The second electron miniband of an InGaAs-based superlattice with two layers in 11.2 nm

At zero in-plane momentum, an electron's envelope u(z) has H = −(d/dz) p (d/dz) + V, with p = (38.1/m) meV nm² for a relative mass m. These model layers repeat without end:

layer | material | d (nm) | V (meV) | m
1 | In0.52Al0.48As | 1.2 | 520 | 0.075
2 | In0.53Ga0.47As | 10 | 0 | 0.043

Enclose miniband 2 for all Bloch vectors, in meV.

All bounds are rounded outwards (lower ones down, upper ones up). Widths, gaps and percentages come from the printed bounds.

A free (Neumann) cut lets u jump, so it can only lower the levels. A hard (Dirichlet) one forces u = 0, and can only raise them. Neither leaves any dependence on the Bloch vector. Cutting all two interfaces leaves boxes with levels V + p(jπ/d)², from j = 0 if free and j = 1 if hard. Here p ≈ 508.0, 886.05 and pπ²/d² ≈ 3482, 87.45. Rounded outwards, the free levels start 0, 87, 349 and the hard ones 88, 350, 788.

Each level is certified by a count. A layer's solution with end values u and w gives ⟨H − E⟩ = a(u² + w²) − 2buw, where q = √(|E − V|/p), a = pq cot qd and b = pq/sin qd (hyperbolic if E < V). Adding these forms gives an exact Schur complement, a cyclic matrix in which neighbouring interfaces couple by −b (the last by +b if u is antiperiodic). So the levels below E number Σ ⌊qd/π⌋, over layers with E > V, plus that matrix's negative pivots (Wittrick–Williams).

By Floquet theory the bottom of miniband 2 is the second antiperiodic level. At E = 152.6, with p and q unrounded in the later columns:

layer | E − V | q | qd | a | b
1 | −367.4 | 0.8504 | 1.021 | 561.01 | 357.90
2 | 152.6 | 0.4150 | 4.150 | 231.76 | −434.65

From the interface before layer 1, the diagonal is 792.77, 792.77 and the corner entry −792.55. These rounded entries have pivots 793, 0.44, of the same signs as the exact ones, so the count is 1 + 0 = 1 and the bottom is above 152.6.

The top of miniband 2 is the second periodic level. At E = 250.7:

layer | E − V | q | qd | a | b
1 | −269.3 | 0.7281 | 0.874 | 525.94 | 373.91
2 | 250.7 | 0.5319 | 5.319 | −327.20 | −573.75

From the interface before layer 1, the diagonal is 198.74, 198.74 and the corner entry 199.84. These rounded entries have pivots 199, −2.2, of the same signs as the exact ones, so the count is 1 + 1 = 2 and the top is below 250.7.

Bisecting on the same count gives the levels for each choice of cut:

cut at | bottom ≥ | top ≤ | excess over the last row's width | time
every interface | 87 | 350 | 168% | –
middle of layer 1 only | 152.64 | 250.62 | none to these digits | 35 ms on average
middle of layer 2 only | 62 | 251 | 93% | –
no cut | 152.64 | 250.62 | – | 18 ms

With no cut, the bottom is also at most 152.65 and the top at least 250.61, so the width lies in [97.96, 97.98]. Miniband 1 ends in [62.22, 62.23], so the gap below lies in [90.41, 90.43]. Miniband 3 starts in [381.18, 381.19], so the gap above lies in [130.56, 130.58].